Electrons at fillings 1/4, 3/8 and 5/7 of graphene's N = 3 Landau level, between two metal gates

Spin-polarized electrons on the infinite plane are confined to graphene's N = 3 Landau level, with ν particles per flux quantum. Lengths are in magnetic lengths ℓ, and energies in e²/ℓ. Metal planes lie at distance 5 on both sides. The pair potential is v(r) = Σⱼ (−1)ʲ/√(r² + 100j²), summed over all integers j, with transform v̂(k) = 2π tanh(5k)/k. The level's form factor is F = 1 − (5/4)x + (1/4)x² − (1/96)x³, with x = k². We bound ε, the least interaction energy per particle less the uniform mean field, in this projected model.

Bounds are rounded outwards: lower ones and their terms down, and upper ones (the trial states' energies) up. Gaps and percentages come from the printed numbers.

The guiding centres Rⱼ have a structure factor s = ⟨|Σⱼ exp(ik·Rⱼ)|²⟩/N ≥ 0, averaged over angles and without the mean density's peak. Write x = k² and [f] = ∫s f exp(−x/2) dx. A particle has on average aₘ = 2ν − 2(−1)ᵐ + [Lₘ] ≥ 0 partners of relative angular momentum m, with Laguerre's Lₘ(x). The statistics make aₘ = 0 for even m. Pairs of holes can't be negative in number either, so aₘ ≥ 8 − 4/ν for odd m. With U = (1 − (5/4)x + (1/4)x² − (1/96)x³)² v̂/(4π), ε = ε₀ + [U]/2, where ε₀ = −½∫U exp(−x/2) dx = −0.25058, rounded down. Since s ≥ 0, any W ≤ U has [W] ≤ [U]. A certificate is a W whose moment the constraints bound from below. Interval arithmetic proves each inequality for all x > 0.

Those are the pair constraints. For three-fermion operators O, ⟨O†O + OO†⟩ ≥ 0 gives matrix conditions on the same unknowns. T2 is for a pair with odd m and a hole with angular momentum j about it, up to some m + j. Its diagonal is aₘ/4 + [ψ] ≥ 1, where ψ = 2(i!/(i + l)!) xˡ Lᵢ⁽ˡ⁾(x)² exp(−x/2), i = min(m, j) and l = |m − j|. T1 is for three particles, up to some total angular momentum, and starts with 3a₁ + a₃ ≥ 16 − 16/(3ν).

ν = 1/4.
W = 0.0698L₀ + 0.0273L₂ + 0.0185L₃ + 0.0371L₄ + 0.0349L₅ + 0.0186L₆ + 0.0038L₇ = 0.21 − 0.5712x + 1.0132x²/2 − 1.0209x³/6 + 0.6236x⁴/24 − 0.2263x⁵/120 + 0.0452x⁶/720 − 0.0038x⁷/5040 ≤ U

x | 0.5 | 1.1 | 2 | 4.6 | 7 | 10.5 | 15
U | 0.1343 | 0.0036 | 0.1203 | 0.0524 | 0.1624 | 1.762 | 1.443
W | 0.0313 | 0.0033 | 0.0921 | 0.0521 | 0.1292 | 1.758 | 0.9779

So [W] = 0.1912 − 0.42ν + 0.0185a₃ + 0.0349a₅ + 0.0038a₇, and ε ≥ −0.25058 + 0.04310 = −0.20748.

ν = 3/8. Use T2 for m = 1 and j = 1, with ψ = 2(1 − x)² exp(−x/2). The optimum with pair constraints alone violates it, with a₁/4 + [ψ] = 0.791.
W = 0.0373L₀ + 0.01085L₁ + 0.0149L₂ + 0.0228L₄ + 0.0259L₅ + 0.0143L₆ + 0.0021L₇ + 0.0434ψ = 0.12815 − 0.36185x + 0.6693x²/2 − 0.7097x³/6 + 0.4403x⁴/24 − 0.1558x⁵/120 + 0.029x⁶/720 − 0.0021x⁷/5040 + 0.0434ψ ≤ U

x | 0.5 | 1 | 2 | 5.2 | 7 | 11.8 | 15
U | 0.1343 | 0.0001 | 0.1203 | 0.0092 | 0.1624 | 2.265 | 1.443
W | 0.0341 | −0.0002 | 0.0832 | 0.0085 | 0.1390 | 2.256 | 1.233

So [W] = 0.1443 − 0.2563ν + 0.0259a₅ + 0.0021a₇ + 0.0434(a₁/4 + [ψ] − 1), and ε ≥ −0.25058 + 0.02409 = −0.22649.

ν = 5/7.
W = 0.0666L₀ + 0.027L₂ + 0.017L₃ + 0.0352L₄ + 0.0332L₅ + 0.0176L₆ + 0.0033L₇ = 0.1999 − 0.5405x + 0.9545x²/2 − 0.9573x³/6 + 0.5807x⁴/24 − 0.2081x⁵/120 + 0.0407x⁶/720 − 0.0033x⁷/5040 ≤ U

x | 0.5 | 1.1 | 2 | 4.9 | 7 | 10.9 | 15
U | 0.1343 | 0.0036 | 0.1203 | 0.0274 | 0.1624 | 1.949 | 1.443
W | 0.0305 | 0.0032 | 0.0867 | 0.0272 | 0.1353 | 1.943 | 1.038

So [W] ≥ 0.02862 + 0.017(a₃ − 12/5) + 0.0332(a₅ − 12/5) + 0.0033(a₇ − 12/5), and ε ≥ −0.25058 + 0.01431 = −0.23627.

Upper bounds come from Hartree–Fock states. Uniform occupation gives νε₀, and each density wave adds its direct energy less its exchange. Laughlin's 1/p state has aₘ = 0 for m < p, so its energy is at most the largest that the constraints then allow. One crystal that converged poorly is left out.

State | ν = 1/4 | ν = 3/8 | ν = 5/7
uniform occupation | −0.0626 | −0.0939 | −0.1789
stripes | −0.1653 (period 6.5) | −0.1894 (period 6.6) | −0.2197 (period 6.5)
triangular Wigner crystal | −0.1504 | −0.1555 | −0.2094 (of holes)
triangular crystal of 2-particle bubbles | −0.1831 | −0.1810 | −0.2244 (of holes)
triangular crystal of 3-particle bubbles | −0.1637 | −0.1951 | −0.2222 (of holes)
triangular crystal of 4-particle bubbles | −0.1206 | −0.1855 | −0.2093 (of holes)
Laughlin fluid | 0.1932 (1/3 with quasiholes) | – | –
triangular crystal of 5-particle bubbles | – | −0.1655 | −0.1933 (of holes)
domains of Laughlin's 1/3 and 2/3 | – | 0.0397 | –

Optimized lower bounds follow, first from the pair constraints up to a given m, and last with one group of them left out.

Constraints | ν = 1/4 | ν = 3/8 | ν = 5/7 | Time
s ≥ 0 alone | −0.2506 | −0.2506 | −0.2506 | –
m ≤ 1 | −0.2506 | −0.2506 | −0.2506 | 0.1 s
m ≤ 3 | −0.2506 | −0.2506 | −0.2506 | 0.1 s
m ≤ 5 | −0.2364 | −0.2433 | −0.2458 | 0.08 s
m ≤ 7 | −0.2072 | −0.2299 | −0.2362 | 0.07 s
m ≤ 11 | −0.2055 | −0.2287 | −0.2358 | 0.1 s
m ≤ 15 | −0.2053 | −0.2286 | −0.2357 | 0.1 s
m ≤ 19 | −0.2053 | −0.2285 | −0.2357 | 0.1 s
pairs and T1 to 15 | −0.2053 | −0.2254 | −0.2357 | 0.2 s
pairs and T2 to 4 | −0.2053 | −0.2262 | −0.2357 | 0.2 s
pairs and T2 to 10 | −0.2042 | −0.2182 | −0.2340 | 0.6 s
pairs and T1 to 15 and T2 to 16 | −0.2030 | −0.2164 | −0.2337 | 1.4 s
m ≤ 19 without the statistics' zeros | −0.2057 | −0.2297 | −0.2358 | –
m ≤ 19 without aₘ ≥ 0 | −0.2491 | −0.2493 | −0.2357 | –
m ≤ 19 without hole pairs | – | – | −0.2500 | –

With gaps relative to the best trial state's gain over uniform occupation:
At ν = 1/4, −0.2030 ≤ ε ≤ −0.1831 (17%); T1 and T2 close 10% of the gap that pairs leave.
At ν = 3/8, −0.2164 ≤ ε ≤ −0.1951 (21%); T1 and T2 close 36% of the gap that pairs leave.
At ν = 5/7, −0.2337 ≤ ε ≤ −0.2244 (20%); T1 and T2 close 18% of the gap that pairs leave.

The first amplitudes at the relaxations' optima are uncertified, and 0 means under 0.0005.

m | 1 | 3 | 5 | 7
pseudopotential Vₘ | 0.223 | 0.189 | 0.166 | 0.102
ν = 1/4: aₘ with pair constraints | 0.83 | 0 | 0 | 0
with T1 and T2 | 0.84 | 0 | 0 | 0
in the best trial state | 1.00 | 0.05 | 0.28 | 0.75
ν = 3/8: aₘ with pair constraints | 1.92 | 0 | 0 | 1.44
with T1 and T2 | 1.50 | 0.69 | 0.06 | 2.18
in the best trial state | 1.52 | 0.75 | 0.79 | 1.30
ν = 5/7: aₘ with pair constraints | 2.85 | 2.40 | 2.40 | 2.40
with T1 and T2 | 2.88 | 2.40 | 2.40 | 2.72
in the best trial state | 2.80 | 2.46 | 2.64 | 2.87